Proving the ground-state spin of a seven-site cluster with 10 bonds as a hopping varies

The seven sites have one orbital each, and the 10 bonds are 1–2–3–4, 1–5, 1–6, 1–7, 2–4, 2–5, 2–6 and 2–7. The Hamiltonian is H = −t Σ hᵢⱼ + Σ εᵢnᵢ + U Σ nᵢ↑nᵢ↓, where hᵢⱼ = Σσ (c†ᵢσ cⱼσ + h.c.) hops along a bond. Here t = 1 and U = 12, so energies are in units of t. The site energy εᵢ is 3 on site 2, and 0 elsewhere.

Let H(λ) be this Hamiltonian with the hopping on 1–5, 1–6 and 1–7 multiplied by λ. E(S) is the finite model's lowest energy with seven electrons and total spin S. Which spin is lowest at each point of 0.2 ≤ λ ≤ 1?

Lower bounds are rounded down, intervals where the spin is proved are rounded inwards, and those that contain a crossing outwards. Percentages come from the printed intervals.

Values on a grid prove nothing in between, but each E is a minimum of functions linear in λ, and so is concave. It therefore lies above the chord through any two lower bounds, between their points, and below the straight line ⟨H(λ)⟩ of any one trial state, whose slope is that state's hopping energy on the scaled bonds per unit λ. The lower bounds below come from verified Cholesky factorizations (the numbers of multiplets are 784 for S = 1/2 and 392 for S = 3/2; 1.0 s in all), and the lines from the lowest state at each point, rounded upwards.

λ | E(1/2) ≥ | line above E(1/2) | E(3/2) ≥ | line above E(3/2) | other spins ≥
0.2 | 1.8028 | 1.8464 − 0.2178λ | 1.6468 | 1.6588 − 0.0595λ | 1.7825
0.6 | 1.6199 | 2.0362 − 0.6936λ | 1.6192 | 1.6668 − 0.0791λ | 1.7604
0.61 | 1.6129 | 2.0432 − 0.7052λ | 1.6184 | 1.6671 − 0.0796λ | 1.7598
1 | 1.2512 | 2.3953 − 1.1439λ | 1.3569 | 2.5369 − 1.1798λ | 1.7307

The lines above E(3/2) from λ = 0.2 and 0.6 meet at λ ≈ 0.4082, at a height of 1.6345. The nearest rival chord, under E(1/2), is at 1.7076 there and clears both ends too, so S = 3/2 on that whole interval. Between λ = 0.2 and 0.6, the chord under E(1/2) minus the line 1.6588 − 0.0595λ above E(3/2) goes from 0.1559 to −0.0032, which gives S = 3/2 from 0.2 up to 0.591. The points were chosen one at a time, each near the middle of a long stretch that was still open. Using every interval's chords and the lines from its two ends, they decide this much:

point added | proved | share of the range left open
0.2 and 1 | S = 3/2 on (0.2, 0.447); S = 1/2 on (0.866, 1) | 52%
0.6 | S = 3/2 on (0.2, 0.6); S = 1/2 on (0.623, 1) | 2.9%
0.61 | S = 3/2 on (0.2, 0.6009); S = 1/2 on (0.6014, 1) | 0.063%

The quartet and the doublet cross somewhere in 0.6009 ≤ λ ≤ 0.6014. At λ = 0.6 their lines' slopes are −0.0791 and −0.6936, so raising λ favours the doublet.